Delsarte–Yudin and Cohn–Woo three-point bounds for 45 particles on the sphere S¹² with the softened repulsion 1/(r² + 2)²

N = 45 classical particles lie on the unit sphere in ℝ¹³, and r is the chord between two. The energy E sums 1/(r² + 2)² over all 990 pairs, and E₀ is its minimum.

Bounds are rounded outwards (lower ones down, upper ones up). The percentages that pairs and triples leave or close come from the printed bounds, and shares of the slack are rounded so that they add up.

With t = x·y = 1 − r²/2, a pair has f(t) = 1/(4 − 2t)². The zonal polynomials of S¹² are P₁ = t, P₂ = (13t² − 1)/12, P₃ = (5t³ − t)/4, P₄ = (85t⁴ − 30t² + 1)/56, … By the addition theorem, each structure factor S_k = 1 + (2/45) Σ_pairs P_k(t) is a sum of squares. For h = Σ c_k P_k,
E = 1012.5 c₀ − 22.5 h(1) + Σ_pairs (f − h) + 22.5 Σ_(k≥1) c_k S_k,
so E₀ ≥ 1012.5 c₀ − 22.5 h(1) if h ≤ f and c₁, c₂, … ≥ 0.

Where should h touch f? The uniform moments are ⟨t^j⟩ = 0, 1/13, 0, 1/65, … If S₁ to S_m vanished, a particle's 44 partners would have Σ t^j = 45⟨t^j⟩ − 1 = −1, 32/13, −1, −4/13, … up to j = m. Rule m, the Gauss or Radau quadrature for these sums, puts w partners at each root t of a polynomial. As f's derivatives are nonnegative, its Hermite interpolant there is an h ≤ f. Each has c_k ≥ 0, and proves E₀ ≥ 22.5 Σ w f. The last column is the rule's own 1 + Σ w P_(m+1)(t), which no real configuration can make negative. All entries are calculated from the unrounded t and w.
m | polynomial | t (w) | f(t) | lower bound | S_(m+1)
1 | 44t + 1 | −0.023 (44) | 0.06110 | 60.49 | −2.6
2 | (t + 1)(559t − 19) | −1 (2.41), 0.034 (41.59) | 0.02778, 0.06468 | 62.029 | −1.8
3 | 403t² + 156t − 19 | −0.484 (9.08), 0.097 (34.92) | 0.04050, 0.06906 | 62.5332 | 1.2
At m = 4, the rule has a root outside (−1, 1). Rule 3 has S₅ = 1.5, S₆ = 0.84, S₇ = 0.86, S₈ = 1.1, S₉ = 1.0, and nothing negative up to k = 16, so by duality those degrees add nothing.

For an explicit h of degree 3, round the nodes to −0.5, −0.5, 0.1, 0.1 (doubled where h is tangent). Calculated unrounded and shown to 8 decimals, f's divided differences are
order 0: 0.04, 0.04, 0.06925208, 0.06925208
order 1: 0.032, 0.04875346, 0.07289692
order 2: 0.02792244, 0.0402391
order 3: 0.02052777
h = 0.04 + 0.032(t + 0.5) + 0.02792244(t + 0.5)² + 0.02052777(t + 0.5)²(t − 0.1)
= 0.06246742 + 0.0630016t + 0.04639743t² + 0.02052777t³
= 0.06603645 + 0.06710716 P₁ + 0.0428284 P₂ + 0.01642222 P₃.
Here f − h = (t + 0.5)²(t − 0.1)² f⁽⁴⁾(ξ)/24 ≥ 0, h(1) = 0.19239423 and E₀ ≥ 62.533.

Could real particles follow rule 3? Call its shells A, B. The polynomials ℓ_a = Σ ℓ_ak P_k that are 1 on shell a and 0 on the others are 0.1673 − 1.719 P₁, 0.8327 + 1.719 P₁. Sums of their products would be uniform averages, so a pair in shell c, at t, would carry 45 Σ ℓ_ak ℓ_bk P_k(t)/n_k − ℓ_a(1)δ_bc − ℓ_b(1)δ_ac triangles with the other sides a and b, where n_k = 1, 13 counts harmonics. The table uses the unrounded t and ℓ.
ab on c | Gram determinant | count
AA on A | 0.069 | −0.592
AB on A | 0.567 | 8.672
BB on A | 0.737 | 26.248
AA on B | 0.567 | 2.255
AB on B | 0.737 | 6.825
BB on B | 0.973 | 27.095
The count is negative for AA on A. About one particle, each of its B partners would see others at azimuthal cosines −0.499 (×6.825), 0.089 (×27.095), so (from the unrounded values) their structure factors on S¹¹ would start 0, 0, 0.22, 1.25, 1.4, 0.83.

For three distinct particles x, y, z let u = x·y, v = x·z, p = y·z − uv and q = (1 − u²)(1 − v²). The zonal polynomials of the azimuths about x become Q₀ = 1, Q₁ = p, Q₂ = (12p² − q)/11, Q₃ = (14p³ − 3pq)/11, Q₄ = (224p⁴ − 84p²q + 3q²)/143, Q₅ = (288p⁵ − 160p³q + 15pq²)/143, … Averaged over triples, M_k[i, j] = 43⟨u^i v^j Q_k⟩ + ⟨u^(i+j) (1 − u²)^k⟩ is positive semidefinite, by the same addition theorem, and the Gram determinant requires q ≥ p². A semidefinite program adds this up to total degree D, and interval arithmetic verifies its bound.
D | moments | nearest shells t (w) with w > 0.06, uncertified | lower bound | seconds
6 | 22 | −0.48 (8.9), −0.03 (2.5), 0.1 (32.6) | 62.5376 | 0.1
8 | 40 | −0.54 (6.2), −0.23 (4.8), 0.1 (32.7), 0.37 (0.4) | 62.5584 | 0.2
10 | 66 | −0.55 (6.3), −0.44 (0.7), 0.001 (21.1), 0.17 (15.9) | 62.5614 | 1.1
12 | 101 | −0.6 (0.5), −0.53 (6.4), −0.0002 (20.7), 0.16 (16.4) | 62.5617 | 1.1
14 | 146 | −0.54 (6.6), −0.32 (0.5), 0.004 (21.5), 0.17 (15.4) | 62.5619 | 3.4
16 | 203 | −0.54 (6.6), −0.29 (0.5), 0.002 (20.8), 0.17 (16.1) | 62.5621 | 8.7
At D = 12 and 16 the partners aren't all resolved into sharp shells. Each t is a group's mean, and the rms spread about the means is 0.02 and 0.02.

The best of 1000 numerical descents has, numerically, 12 kinds of site, with t from −0.752 to 0.328. Its verified energy gives 62.5621 ≤ E₀ ≤ 62.5830. Random positions average 65.777, so the correlation energy (the amount that the upper bound saves) is 3.194. Pairs alone leave 1.6% of the correlation energy. Triples close 8.8% of that at D = 6, 50.6% at D = 8, 56.6% at D = 10, 57.2% at D = 12, 57.6% at D = 14 and 58.0% at D = 16, leaving 0.65%.

At D = 8 the gain over pairs (uncertified) falls to 59% without M₀, 19% without M₁ and 42% without M₂. It stays above 95% without any one of q ≥ p², M₃ and M₄. At D = 16, S₁ to S₅ are 0, 0, 0.00011, 1.4, 1.3 in the relaxed optimum (where 0 means under 10⁻⁴) and 2.8×10⁻⁹, 0.0029, 0.0038, 1.5, 1.2 in the trial. On the trial, the certificate's slack comes from penalized triangles (60%), M₂ (21%), M₃ (15%) and smaller terms (4%).